Sobolev's inequality for an ellipsoidal well

A particle in three dimensions has H = −∇² − λv (ħ²/2m = 1), with v = 1/(s² + 1)³ and s² = 3x² + 2xy + 4y² + 4z². Enclose the coupling λ* above which it binds.

Bounds are rounded outwards (lower ones down, upper ones up). Their gap and ratio come from the rounded numbers as printed.

Sobolev's inequality ∫|∇ψ|² ≥ 3(π/2)^(4/3)‖ψ‖₆² and Hölder's exclude binding while λ(∫v^(3/2))^(2/3) ≤ 3(π/2)^(4/3). The form s² has the matrix [[3, 1, 0], [1, 4, 0], [0, 0, 4]], with determinant 44 and trace 11. As ∫s²v^(3/2) ds = 8/105, ∫v^(3/2) = 4π·(8/105)/√44 = 16√11·π/1155, and λ* ≥ 3(121275π²/4096)^(1/3) > 19.90.

For a trial function f(s), cut off far out, |∇s|² averages to a third of the trace. Here f = 1/√(s² + 1) has ∫s²f′² ds = 3π/16 and ∫s²vf² ds = π/32, so λ* ≤ (11/3)·(3π/16)/(π/32) = 22.

So 19.90 ≤ λ* ≤ 22.00, a gap of 9.5% of the upper bound. The bounds' ratio is 1.11, of which a factor 1.04 is the arithmetic over the geometric mean of the matrix's eigenvalues.